Relaxation rate of a facilitated spin chain with a softened constraint

In equilibrium the sites of an infinite chain independently hold 0 or 1, with probabilities 1/4 and 3/4. Site i is redrawn at rate 1 if at least one of the sets {i + 1} and {i + 2} holds only 1's, and at rate 1/10 otherwise. Bound the generator's gap Δ.

All bounds are rounded outwards (lower ones down, upper ones up). The percentage width comes from the printed bounds, as does the percentage after “at least”, which is rounded down.

Minus the generator is H = Σhᵢ, where hᵢ = g(1 − average over site i), and the rate g depends on the context, which is written with a dot for that site. Comparison with independent sites gives Δ ≥ 1/10.

On 2 free sites (in parentheses) between fixed ones, the nonzero blocks of H are
(00,01,10,11)00: [[6,−3,−3,0], [−1,31,0,−30], [−1,0,4,−3], [0,−10,−1,11]]/40, characteristic polynomial x(10x − 1)(400x² − 480x + 71), eigenvalues 0, 1/10, (12 − √73)/20, (12 + √73)/20
(00,01,10,11)01: [[33,−30,−3,0], [−10,40,0,−30], [−1,0,31,−30], [0,−10,−10,20]]/40, characteristic polynomial x(x − 1)(40x² − 84x + 35), eigenvalues 0, (21 − √91)/20, 1, (21 + √91)/20
(00,01,10,11)10 (and 1 more with this spectrum): [[6,−3,−3,0], [−1,4,0,−3], [−1,0,4,−3], [0,−1,−1,2]]/4, eigenvalues 0, 1 (×2), 2

On 3 free sites, the slowest blocks of H are
(000,001,010,011,100,101,110,111)00: [[9,−3,−3,0,−3,0,0,0], [−1,61,0,−30,0,−30,0,0], [−1,0,34,−3,0,0,−30,0], [0,−10,−1,41,0,0,0,−30], [−1,0,0,0,7,−3,−3,0], [0,−10,0,0,−1,41,0,−30], [0,0,−10,0,−1,0,14,−3], [0,0,0,−10,0,−10,−1,21]]/40, eigenvalues 0, 1/10, (12 − √73)/20, 0.246, 1.01, …
(000,001,010,011,100,101,110,111)01: [[36,−30,−3,0,−3,0,0,0], [−10,70,0,−30,0,−30,0,0], [−1,0,61,−30,0,0,−30,0], [0,−10,−10,50,0,0,0,−30], [−1,0,0,0,34,−30,−3,0], [0,−10,0,0,−10,50,0,−30], [0,0,−10,0,−1,0,41,−30], [0,0,0,−10,0,−10,−10,30]]/40, characteristic polynomial x(x − 1)(40x² − 84x + 35)(6400x⁴ − 39680x³ + 86576x² − 77896x + 24285), eigenvalues 0, (21 − √91)/20, 0.718, 1, 1.13, …

A short certificate, checked exactly, is M = 0.15{h₁,h₂} + 0.85{h₂,h₃} + {h₁,h₃} + ΣᵢΣ_P aᵢ(P) g(P) Pᵢ ≥ 0, where h = Σg(P) P, with one projector P for each context:
context | g | a₁, a₂, a₃ | g − Σa
·00 | 1/10 | −0.2, −0.1, 0.07 | 0.33
·01 | 1 | 1.4, −0.83, 0.1 | 0.33
·10 | 1 | 0, 0.63, 0.04 | 0.33
·11 | 1 | −0.15, 0.8, 0.02 | 0.33
The anticommutators have total weight 1 at each distance up to 2, as in H², and farther terms commute and have products ≥ 0. So the translates of M add up to at most H² − 0.33H, and Δ ≥ 0.33.

Upper bounds. A test function Σₓe^(ikx)uₓ gives Δ ≤ f/S, its Dirichlet form over its variance, per site. Below, [w] is 1 where the string w occurs and 0 elsewhere. For u = [0] at k = 0, f sums probability × rate × |change|² over one direction of each move that contributes: (1→0)00 3/64 × 1/40 × 1; (1→0)01 9/64 × 1/4 × 1; (1→0)1 9/16 × 1/4 × 1. S is the Fourier sum of the covariances at all distances, and both come from unrounded values. The best few distinct bounds from each length of string, with k the best multiple of π/2 or π/3 for each u:
u | mean | covariance at distance 0, 1, … | k | S | f | Δ ≤
[0] | 1/4 | 3/16 | 0 | 3/16 | 453/2560 | 151/160
[10] | 3/16 | 39/256, −9/256 | π | 57/256 | 2289/10240 | 763/760
[11] | 9/16 | 63/256, 27/256 | 0 | 117/256 | 4959/10240 | 551/520
[000] | 1/64 | 63/4096, 15/4096, 3/4096 | 0 | 99/4096 | 1089/40960 | 11/10
[101] | 9/64 | 495/4096, −81/4096, 27/4096 | π | 711/4096 | 7659/40960 | 851/790
[0000] | 1/256 | 255/65536, 63/65536, 15/65536, 3/65536 | 0 | 417/65536 | 2337/327680 | 779/695
[00000] | 1/1024 | 0.000976, 0.000243, 0.0000601, 0.0000143, … | 0 | 0.00162 | 0.00190 | 1.18
[000000] | 1/4096 | 0.000244, 0.0000610, 0.0000152, 3.76×10⁻⁶, … | 0 | 0.000406 | 0.000507 | 1.25
Optimizing u on 2, 3, 7, 9 sites (2, 4, 64, 256 parameters, 0.4 s) gives Δ ≤ 0.933, 0.858, 0.8190, 0.81811.

Lower bounds. Let εₘ be the least nonzero level of m consecutive terms with the worst fixed boundary. Terms more than 2 apart commute, so their products are ≥ 0, and ‖h‖ ≤ 1. Squaring the block and adding its translates, as Knabe did, then gives Δ ≥ (mεₘ − 2²)/(m − 2), which no length below makes positive. More flexibly, a semidefinite program makes Σᵢⱼhᵢhⱼ/(m − |i − j|) − γΣhᵢ/m + Y⊗1 − 1⊗Y ≥ 0 on the block, where Y acts on the excited states of m − 1 terms, within each class of strings that they connect. Over all translates Y cancels and only distant products are missing, so H² ≥ γH and Δ ≥ γ.
m | largest matrix | εₘ ≥ | that boundary | unknowns in Y | γ | seconds
3 | 8 | 1/10 | …00 | 24 | 0.363 | 0.02
4 | 16 | 1/10 | …00 | 112 | 0.503 | 0.03
5 | 32 | 1/10 | …00 | 480 | 0.643 | 0.09
6 | 64 | 1/10 | …00 | 1984 | 0.775 | 2
7 | 128 | 0.099999 | …00 | 8064 | 0.81742 | 66
8 | 256 | 0.099999 | …00 | – | not run | 0.1

What mattered at m = 6. Each version of that inequality is limited by a worst block state (uncertified), whose products at distance 0, 1, … add up to about the best γ, in units of its energy. With Y = 0 it has ≈0, ≈0, ≈0, ≈0, ≈0, 100% of its energy on successive terms, whereas Y forces equal shares.
version | % of its energy in the leading contexts | products by distance | γ
Y = 0 | ·00: 100 | 0.1000, ≈0, ≈0, ≈0, ≈0, ≈0 | 0.0999
no products beyond distance 2 | ·00: 97, ·01: 2, ·10: 1, the rest: <1 | 0.127, 0.128, 0.113 | 0.367
full | ·00: 74, ·01: 12, ·11: 8, ·10: 6 | 0.337, 0.105, 0.017, 0.107, 0.105, 0.104 | 0.775

So 0.81742 ≤ Δ ≤ 0.81811, a width of 0.084% of the upper bound. The level ε₈ ≤ 0.100001, with ≈0, ≈0, ≈0, ≈0, ≈0, ≈0, ≈0, 100% of its energy on successive terms, lies at least 87% below Δ: the ends put it inside the bulk gap.